Bounds on the magnetization curve of the spin-1/2 Heisenberg antiferromagnet on the bilayer dice lattice, J = (1, 1, 1/3)

Spins 1/2 sit on the infinite bilayer dice lattice. Its 2D cell has six sites (A1, A2, B1 to B4), and B2(1,0) is B2 shifted by (1,0) cells. Each cell's 15 bonds form three symmetry classes:
class 1, J₁ = 1: A1–B2, A1–B2(1,0), A1–B2(0,1), A1–B3, A1–B3(−1,0), A1–B3(0,−1), A2–B1, A2–B1(1,0), A2–B1(0,1), A2–B4, A2–B4(−1,0), A2–B4(0,−1) (in a layer, making separate nets)
class 2, J₂ = 1: B1–B2, B3–B4 (rungs, making dimers)
class 3, J₃ = 1/3: A1–A2 (rungs, making dimers)
H = Σ J Sᵢ·Sⱼ − h Σ Sᶻᵢ counts each bond once, with ħ = 1. Bound the ground-state energy per site e at every h ≥ 0, and the field h* at which all spins become polarized.

Decimal bounds and ranges are rounded outwards (lower ends down, upper ends up). Gaps and the trial energy's size come from the rounded bounds.

Let c₁, c₂, c₃ be the mean of ⟨S·S⟩ over each class, and m that of ⟨Sᶻ⟩, which by site letter is m = (1/3)m(A) + (2/3)m(B). Then e = 2c₁ + (1/3)c₂ + (1/18)c₃ − hm. A piece with total spin T has Tᶻ ≤ T, so any rising line under its levels, plotted against T, is an operator inequality in Tᶻ. Averaged over the piece's symmetry copies, it holds for these means in any state. S₁, S₂, … are a piece's spins as listed, and a sum of spins shares its letter with its quantum number.

The bond A1–B2 has levels −3/4, 1/4 at T = 0, 1, so c₁ ≥ max[−3/4, m(A) + m(B) − 3/4].
The bond B1–B2 likewise gives c₂ ≥ max[−3/4, 2m(B) − 3/4].
The bond A1–A2 likewise gives c₃ ≥ max[−3/4, 2m(A) − 3/4].
(a) On the six-arm star {A1, B2, B3, B2(1,0), B2(0,1), B3(−1,0), B3(0,−1)}, K = S₂+…+S₇ and T = S₁+K give S₁·K = (1/2)T(T+1) − (1/2)K(K+1) − 3/8. Its lowest level for each T is −1, −3/2, −2, 3/2 at T = 1/2, 3/2, 5/2, 7/2, and Tᶻ averages to m(A) + 6m(B). So
  6c₁ ≥ max[−2, (7/2)m(A) + 21m(B) − 43/4].
(b) On the square {A1, A1(1,0), B3, B2(1,0)} (opposite corners first), K = S₁+S₂, L = S₃+S₄ and T = K+L give K·L = (1/2)T(T+1) − (1/2)L(L+1) − (1/2)K(K+1). Its lowest level for each T is −2, −1, 1 at T = 0, 1, 2, and Tᶻ averages to 2m(A) + 2m(B). So
  4c₁ ≥ max[−2, 2m(A) + 2m(B) − 2, 4m(A) + 4m(B) − 3].

Minimizing e under these, with c₁ ≤ 1/4, c₂ ≤ 1/4, c₃ ≤ 1/4, |m(A)| ≤ 1/2 and |m(B)| ≤ 1/2, gives a broken line:
h | optimal c₁, c₂, c₃ | optimal m(A), m(B) | e ≥
0 to 1/3 | −1/3, −3/4, −3/4 | 0, 0 | −23/24
1/3 to 5/3 | −1/3, −3/4, −1/12 | 1/3, 0 | −199/216 − (1/9)h
5/3 to 2 | −1/3, −1/12, −3/4 | 0, 1/3 | −53/72 − (2/9)h
2 to 103/34 | −1/3, 7/60, −3/4 | −1/10, 13/30 | −241/360 − (23/90)h
103/34 to 115/34 | −41/144, 1/9, −3/4 | 0, 31/72 | −31/54 − (31/108)h
115/34 to 23/4 | −1/4, 3/28, −17/28 | 1/14, 3/7 | −251/504 − (13/42)h
above 23/4 | 1/4, 1/4, 1/4 | 1/2, 1/2 | 43/72 − (1/2)h
As e is concave in h, and its slope is at least −1/2, only the corners need proof, each by a positive combination of the inequalities. For example:
  h = 0: e = (1/3)c₂ + (1/18)c₃ + 2c₁ ≥ −1/4 − 1/24 − 2/3 = −23/24
  h = 2: e = (1/3)(c₂ − 2m(B)) + (1/18)c₃ + (2/3)c₁ + (2/3)(2c₁ − m(A) − m(B)) ≥ −1/4 − 1/24 − 2/9 − 2/3 = −85/72
  h = 23/4: e = (23/15)(c₁ − m(A) − m(B)) + (1/3)(c₂ − 2m(B)) + (1/18)(c₃ − 2m(A)) + (7/180)(12c₁ − 7m(A) − 42m(B)) ≥ −23/20 − 1/4 − 1/24 − 301/360 = −41/18

Trial states give upper bounds. In the cone state the spins have azimuth 0° at A1, 180° at A2, 0° at B1, 180° at B2, 180° at B3, 0° at B4 in every cell, and one polar angle θ. So e ≤ −(43/72) sin²θ + (43/72) cos²θ − (1/2)h cos θ, which is least at cos θ = (9/43)h, up to 1.
State 1 has A1, B1 and B4 down and the rest up: c₁ = −1/4, c₂ = −1/4, c₃ = −1/4 and m = 0, so e ≤ −43/72.
State 2 has all spins up: c₁ = 1/4, c₂ = 1/4, c₃ = 1/4 and m = 1/2, so e ≤ 43/72 − (1/2)h.

The pieces are added one at a time below. Gaps are relative to 0.597, the size of the trial energy at h = 0. The last column is what the inequalities allow once e is at most the trial energy, before that is rounded.
h | e ≥ from bonds | with (a) | with (b) | e ≤ | gap | m over its saturated value
0 | −1.792 | −0.959 | −0.959 | −0.597 (state 1) | 61% | ≤ 0.56
1 | −1.792 | −1.051 | −1.033 | −0.649 (cone) | 64% | ≤ 0.69
2 | −1.792 | −1.237 | −1.181 | −0.806 (cone) | 63% | ≤ 0.79
3 | −1.959 | −1.514 | −1.437 | −1.068 (cone) | 62% | 0.08 to 0.88
4 | −2.125 | −1.792 | −1.737 | −1.434 (cone) | 51% | 0.28 to 0.97
5 | −2.292 | −2.070 | −2.046 | −1.902 (state 2) | 24% | 0.48 to 1.00

Above h = 23/4 the lower bound equals the polarized state's energy, so h* ≤ 23/4. The cone is lower than that state up to h = 43/9. Small tilts εu, with u = −5, 5, −3, 3, 3, −3 on A1, A2, B1, B2, B3, B4, do better. As Σ(uᵢ − uⱼ)² is 768, 72 and 100 by class, they change a cell's energy by ε²/2 times hΣSᵢuᵢ² − ΣJSᵢSⱼ(uᵢ − uⱼ)² = 43h − 655/3, which is negative for h < 655/129. So 5.077 ≤ h* ≤ 5.750.